Sums of squares for a spin-½ chain of period two with XXX, YY, XZ and X terms

Each cell n ∈ ℤ has two spins ½, with Pauli matrices (Xₙ, Yₙ, Zₙ) and (X′ₙ, Y′ₙ, Z′ₙ), and

H = Σₙ [X′ₙXₙ₊₁X′ₙ₊₁ − 0.5 (Y′ₙYₙ₊₁ + XₙZ′ₙ) + 2 Xₙ].

Bound the ground-state energy per cell, e, by writing H as a constant plus squares.

Bounds are rounded outwards (lower ones down, upper ones up), but values after ≈ are rounded to the nearest. Gaps come from the printed numbers.

Term by term, e ≥ −4. Anticommuting terms do better: (−0.5Y′₁Y₂ + 2X₂)² = 4.25 and (X′₁X₂X′₂ − 0.5X₁Z′₁)² = 1.25, so e ≥ −√4.25 − √1.25 ≥ −3.180.

A square A†A has a nonnegative mean, and a Pauli string's lies in [−1, 1]. Write ≃ for equality once summed over translates.
A = 6 + 6X₂ − Y′₁Y₂ has A†A = 73 + 72X₂ − 12Y′₁Y₂ ≃ 73 + 72X₁ − 12Y′₁Y₂.
B = 7 − 3X₂Z′₂ − Y′₂Y₃ + 6X′₁X₂X′₂ has B†B = 95 − 42X₂Z′₂ − 14Y′₂Y₃ + 84X′₁X₂X′₂ ≃ 95 − 42X₁Z′₁ − 14Y′₁Y₂ + 84X′₁X₂X′₂.
The summand of H is then ≃ (1/36) A†A + (1/84) B†B − 199/63, so e ≥ −199/63 ≈ −3.1587.

Matrix-product states of bond dimension χ give e ≤ −3.1034 (χ = 2) and −3.1035 (χ = 4 to 32). From its unrounded means, the best has ⟨A†A⟩ = 0.030 and ⟨B†B⟩ = 4.56. With their weights these contribute 0.0008 + 0.0543 = 0.0551, which up to rounding is its excess over −199/63. The best product state found has −3.0625, which puts the correlation energy at about 0.0410. Gaps to −3.1035 below are fractions of that.

A semidefinite program finds the best squares built from all strings, of limited length, in a window of sites (ordered 1, 1′, 2, …), with leftover terms of H bounded by their size:

most factors | most sites spanned | window | strings | e ≥ | gap | time
1 | 1 | 4 | 13 | −3.562 | 11× | 0.02 s
1 | 1 | 12 | 37 | −3.562 | 11× | 0.03 s
2 | 2 | 4 | 40 | −3.157 | 130% | 0.03 s
2 | 2 | 10 | 112 | −3.121 | 43% | 0.2 s
2 | 3 | 6 | 100 | −3.117 | 33% | 0.2 s
3 | 3 | 4 | 112 | −3.157 | 130% | 0.1 s
3 | 3 | 6 | 208 | −3.117 | 33% | 0.7 s
2 | 3 | 10 | 184 | −3.1064 | 7.1% | 1 s
3 | 4 | 6 | 397 | −3.117 | 33% | 3 s

So −3.1064 ≤ e ≤ −3.1035. The lower bound comes from the row (2, 3, 10), by a separate certificate that is not printed.

uncertified mean | best row's optimum | trial state
X′ₙXₙ₊₁X′ₙ₊₁ | −0.916 | −0.924
Y′ₙYₙ₊₁ | 0.160 | 0.159
XₙZ′ₙ | 0.274 | 0.253
Xₙ | −0.987 | −0.987